Eight impenetrable particles of unequal masses

Point particles of masses 6, 4, 3, 2, 3, 3, 6 and 6 keep that order in a hard box of length 1. H = −Σ(1/mᵢ)∂ᵢ², and ψ vanishes at every contact, so this is a billiard in an 8-simplex. Bound its ground energy E, in units of π².

Bounds are rounded outwards (lower ones down, upper ones up). Percentages come from the printed bounds.

Equal masses m are free fermions with E = 204/m, and adding mass lowers E, so 34 ≤ E ≤ 102.

Let s₀, …, s₈ be the gaps. Their product φ is positive, and its local energy Hφ/φ, whose minimum is a lower bound (Barta), is 1/(3s₀s₁) + 1/(2s₁s₂) + 2/(3s₂s₃) + 1/(s₃s₄) + 2/(3s₄s₅) + 2/(3s₅s₆) + 1/(3s₆s₇) + 1/(3s₇s₈). Apply AM–GM with the weights (7, 6, 6, 8, 6, 7, 4, 7)/51. The resulting monomial is least at s = (7, 13, 12, 14, 14, 13, 11, 11, 7)/102, so π²E ≥ 8×51³/(7¹⁴·11²²·12¹²·13²⁶·14²⁸·16⁸·18¹²·21⁷·24¹⁰·42¹⁴)^(1/51), or E ≥ 32.90.

Dropping the kinetic energy of every (k + 1)-th particle turns it into a wall that may stand anywhere. A block between walls costs e/length², and by Hölder the blocks together cost at least (Σ∛e)³. Unequal blocks are triangles and tetrahedra, certified by finite elements. Their e and all cube roots are rounded down.

k | frozen particles | blocks' masses and e | cost
1 | 1, 3, 5, 7 | (4) 1/4; (2) 1/2; (3) 1/3; (6) 1/6 | (0.629 + 0.793 + 0.693 + 0.550)³ ≥ 18.92
1 | 2, 4, 6, 8 | (6) 1/6; (3) 1/3; (3) 1/3; (6) 1/6 | (0.550 + 0.693 + 0.693 + 0.550)³ ≥ 15.36
2 | 1, 4, 7 | (4, 3) 1.450; (3, 3) 5/3; (6) 1/6 | (1.131 + 1.185 + 0.550)³ ≥ 23.54
2 | 2, 5, 8 | (6) 1/6; (3, 2) 2.062; (3, 6) 1.214 | (0.550 + 1.272 + 1.066)³ ≥ 24.08
2 | 3, 6 | (6, 4) 1.031; (2, 3) 2.062; (6, 6) 5/6 | (1.010 + 1.272 + 0.941)³ ≥ 33.47
3 | 1, 5 | (4, 3, 2) 4.953; (3, 6, 6) 3.054 | (1.704 + 1.450)³ ≥ 31.37
3 | 2, 6 | (6) 1/6; (3, 2, 3) 5.325; (6, 6) 5/6 | (0.550 + 1.746 + 0.941)³ ≥ 33.91
3 | 3, 7 | (6, 4) 1.031; (2, 3, 3) 5.427; (6) 1/6 | (1.010 + 1.757 + 0.550)³ ≥ 36.49
3 | 4, 8 | (6, 4, 3) 3.419; (3, 3, 6) 3.752 | (1.506 + 1.553)³ ≥ 28.62

Each particle moves in k of its k + 1 rows, so E ≥ 18.92 + 15.36 ≥ 34.28, E ≥ (23.54 + 24.08 + 33.47)/2 ≥ 40.54 and E ≥ (31.37 + 33.91 + 36.49 + 28.62)/3 ≥ 43.46. From above, try Πsᵃ, with a power a for each gap.

gap | adjacent Σ1/m | a | Σ(1/m)/(2a − 1) | mean s
s₀ | 1/6 | 1 | 1/6 | 3/34 = 0.088
s₁ | 1/6 + 1/4 = 5/12 | 5/4 | 5/18 | 3.5/34 = 0.103
s₂ | 1/4 + 1/3 = 7/12 | 3/2 | 7/24 | 4/34 = 0.118
s₃ | 1/3 + 1/2 = 5/6 | 7/4 | 1/3 | 4.5/34 = 0.132
s₄ | 1/2 + 1/3 = 5/6 | 7/4 | 1/3 | 4.5/34 = 0.132
s₅ | 1/3 + 1/3 = 2/3 | 3/2 | 1/3 | 4/34 = 0.118
s₆ | 1/3 + 1/6 = 1/2 | 3/2 | 1/4 | 4/34 = 0.118
s₇ | 1/6 + 1/6 = 1/3 | 5/4 | 2/9 | 3.5/34 = 0.103
s₈ | 1/6 | 1 | 1/6 | 3/34 = 0.088

With Σ(2a + 1) = 34 and the fourth column's sum, Dirichlet's integral gives π²E ≤ 33×32×(19/8)/4. A polynomial factor improves on it:

degree | terms | E ≤ | excess over 43.46 | time
0 | 1 | 63.53 | 46% | 5 ms
1 | 9 | 62.99 | 45% | 4 ms
2 | 45 | 58.38 | 34% | 8 ms
3 | 165 | 56.93 | 31% | 30 ms

So 43.46 ≤ E ≤ 56.93, where the lower bound is that of k = 3. The last trial state has the mean gaps (0.080, 0.106, 0.121, 0.137, 0.137, 0.126, 0.114, 0.099, 0.080).